Weighted cluster bounds for the extended Hubbard model on a two-dimensional net with triangles and two sites per cell at n = 1

Spin-½ electrons move on an infinite two-dimensional lattice with sites A and B in each cell. Each cell's bonds, with the far end's cell offset in brackets, are of two types:
  α: A–B, B–A(1,0), B–A(0,1), B–A(1,1)
  β: A–A(1,0)
Coordination numbers are 6 for A, and 4 for B.

  H = Σ_bonds [−t T_ij + V q_i q_j] + Σ_sites (U/2) q_i²,

with T_ij = Σ_σ (c†_iσ c_jσ + h.c.) and q_i = n_i − 1. Here t = 1, V = 1 and U = 1. There is n = 1 electron per site, and e is the ground-state energy per site. How well do clusters of 2 to 8 sites bound e from below?

Bounds are rounded outwards (lower ones down, upper ones up), and levels are rounded down unless marked “about”. Unless stated otherwise, gaps and percentages come from the printed numbers.

Single bonds. Sharing each site's terms equally among its bonds writes H as a sum of two-site operators h.
  α, 4 per cell (1 = A, 2 = B): h = −T_12 + q_1 q_2 + (1/12) q_1² + 0.125 q_2². Its covalent and even ionic singlets form [[0, −2], [−2, −19/24]]. With N = 0 to 4 electrons the lowest levels are 29/24, 5/48 − (1/48)√2305 ≥ −0.8961, −2.4347, 5/48 − (1/48)√2305 ≥ −0.8961 and 29/24.
  β, 1 per cell (1 = A, 2 = A): h = −T_12 + q_1 q_2 + (1/12)(q_1² + q_2²). Its covalent and even ionic singlets form [[0, −2], [−2, −5/6]]. The levels are 7/6, −11/12, −5/12 − (1/12)√601 ≥ −2.4597, −11/12 and 7/6.
The minima add, so e ≥ [4 × (−2.4347) − 2.4597]/2 ≥ −6.0993.

Upper bounds come from trial states. Uncorrelated sites, filled at random so as to minimize just the on-site terms, have energy 0. A Hartree–Fock state with no appreciable local spins and about equal densities on equivalent sites gives e ≤ −1.9200. Separate strips holding 17/20 of the bonds, in matrix-product states of bond dimension 50, give e ≤ −1.7742. A gap is the distance from a lower bound to −1.9200, relative to the energy 1.9200 gained over the uncorrelated sites.

Anderson's clusters. Averaging a ground state over the lattice's symmetries keeps its energy and gives equivalent terms equal means. So if a cluster operator h has the same total coefficient, for each type of term, as one cell of H − μ Σ q_i, then 2e = ⟨h⟩, which is at least the lowest level λ of h over all sectors of particle number and Sᶻ. Each bound has its own best μ, and a cluster's means refer to a mixture of the lowest states of h with the right density. The table gives the lower bound on e when each total is shared equally, and when the shares are optimized. Sites are named by position, so B10 is site B of cell (1,0).
row | sites | shape | bonds | largest sector | equal weights | optimized | gap | seconds
(a) | A00 B00 A10 | triangle | 2α 1β | 9 | −3.1879 | −3.1879 | 66% | <0.1
(b) | B00 A01 B01 A11 | two triangles | 4α 1β | 36 | −2.8823 | −2.8823 | 50% | <0.1
(c) | A00 B00 A01 A10 | triangle, one dangling site | 3α 1β | 36 | −3.2640 | −2.8528 | 49% | <0.1
(d) | A00 B00 A01 A10 A11 | two triangles | 4α 2β | 100 | −2.7817 | −2.7817 | 45% | <0.1
(e) | A00 B00 A01 A10 B10 A11 | two triangles, 4-ring | 6α 2β | 400 | −2.8525 | −2.6119 | 36% | 0.3
(f) | B00 A01 B01 B10 A11 B11 A21 | four triangles | 8α 2β | 1225 | −2.5373 | −2.2674 | 18% | 0.7
(g) | B00 A01 B01 A10 B10 A11 B11 A21 | four triangles, 4-ring | 10α 2β | 4900 | −2.5959 | −2.2254 | 16% | 10
(h) | A00 B00 A01 A10 B10 A11 A20 A21 | four triangles, 4-ring | 8α 4β | 4900 | −2.5647 | −2.4346 | 27% | 4
With equal weights (c), (e), (g) and (h) each lose to some smaller cluster. Optimized, (f) with 7 sites beats every equal-weight row. At equal size, optimized (c) beats (b) despite having fewer bonds.

Number the sites as listed, from 1. Row (c) has bonds α 12 23 24, β 14. Its optimized weights, at μ = 1.66, round to
  h = −3.34(T_12 + T_24)/2 − 0.66 T_23 − T_14 + 0.55(q_1² + q_4²)/2 − 0.05 q_3² + 0.5 q_2² + 3.82(q_1 q_2 + q_2 q_4)/2 + 0.18 q_2 q_3 + q_1 q_4 − 1.85(q_1 + q_4)/2 + 0.19 q_3 − 1.66 q_2.
With 0, 1, 2, … electrons the lowest levels are about 9.32, 1.23, −5.49, −5.705, −5.708, −5.57, −5.24, −1.93, 2.68. The proved minimum gives e ≥ −5.7076/2 = −2.8538. A separate certificate, not shown, has less rounded coefficients, and its own minimum over all particle numbers gives −2.8528.

Row (e) has bonds α 12 23 24 26 45 56, β 14 36. Its optimized weights, at μ = 0.1, round to
  h = −0.75(T_12 + T_23)/2 − 1.98(T_24 + T_26)/2 − 1.27(T_45 + T_56)/2 − (T_14 + T_36)/2 + 0.2(q_1² + q_3²)/2 + 0.3(q_4² + q_6²)/2 + 0.56 q_2² − 0.06 q_5² + 1.71(q_1 q_2 + q_2 q_3)/2 + 2.05(q_2 q_4 + q_2 q_6)/2 + 0.24(q_4 q_5 + q_5 q_6)/2 + (q_1 q_4 + q_3 q_6)/2 − 0.13(q_1 + q_3)/2 + 0.03(q_4 + q_6)/2 − 0.56 q_2 + 0.46 q_5.
The levels are about 6.20, 0.65, −3.86, −4.53, −5.221, −5.225, −5.223, −4.78, −4.36, −3.37, −2.32, 1.25, 5.80. The proved minimum gives e ≥ −5.2251/2 ≥ −2.6126. A separate certificate with less rounded coefficients gives −2.6119.

Row (f) has bonds α 12 15 23 35 45 47 56 67, β 25 57. In its certificate, at μ = −0.26, h is the sum over rows of the coefficient times the average of the operators.
operators | equal share | mean at equal shares (uncertified) | optimized coefficient, rounded
T_ij on α bonds, total −4:
  T_12, T_23, T_47, T_67 | 1/2 | 1.13 | −0.51
  T_15, T_35, T_45, T_56 | 1/2 | 0.70 | −3.49
q_i² on A, total 0.5:
  q_2², q_7² | 2/3 | 0.61 | 0.03
  q_5² | 1/3 | 0.63 | 0.47
q_i q_j on α bonds, total 4:
  q_1 q_2, q_2 q_3, q_4 q_7, q_6 q_7 | 1/2 | −0.39 | 0.68
  q_1 q_5, q_3 q_5, q_4 q_5, q_5 q_6 | 1/2 | −0.35 | 3.32
q_i on A, total 0.26:
  q_2, q_7 | 2/3 | −0.41 | −0.18
  q_5 | 1/3 | −0.44 | 0.44
The terms that leave no choice add −(T_25 + T_57)/2 + 0.5(q_1² + q_3² + q_4² + q_6²)/4 + (q_2 q_5 + q_5 q_7)/2 + 0.26(q_1 + q_3 + q_4 + q_6)/4.
The levels are about 5.48, 0.26, −4.11, −4.31, −4.529, −4.534, −4.540, −4.31, −4.535, −4.523, −4.534, −4.507, −4.49, 0.57, 6.52. The proved minimum gives e ≥ −4.5399/2 ≥ −2.2700. A separate certificate with less rounded coefficients gives −2.2674. Equal weights let ⟨T_12⟩ exceed ⟨T_15⟩ by 0.43, and the optimum brings both to about 0.82.

Reweighting (f) gains 0.2699, or 44% of its gap at equal weights. By the unrounded bounds of separate runs, reweighting only T_ij gives 46% of that gain, only q_i q_j gives 1%, only q_i² gives under 1% and only q_i gives under 1%. Reweighting all but T_ij gives 5%, all but q_i q_j gives 73%, all but q_i² gives 97% and all but q_i gives 87%.

The gap 0.3474 of (f) splits among the terms of H by the difference of their uncertified means:
term | coefficient per site | mean in the bound | in the best trial state | part of the gap
T_ij on α bonds | −2 | 0.8210 | 0.6875 | 0.2670
T_ij on β bonds | −0.5 | 0.4781 | 0.3832 | 0.0475
q_i² on A | 0.25 | 0.6116 | 0.6905 | 0.0197
q_i² on B | 0.25 | 0.7373 | 0.6905 | −0.0117
q_i q_j on α bonds | 2 | −0.4022 | −0.4400 | −0.0756
q_i q_j on β bonds | 0.5 | 0.1617 | 0.3626 | 0.1005

Result: −2.2254 ≤ e ≤ −1.9200, a gap of 16%. The lower bound comes from row (g), by a separate certificate that is not shown.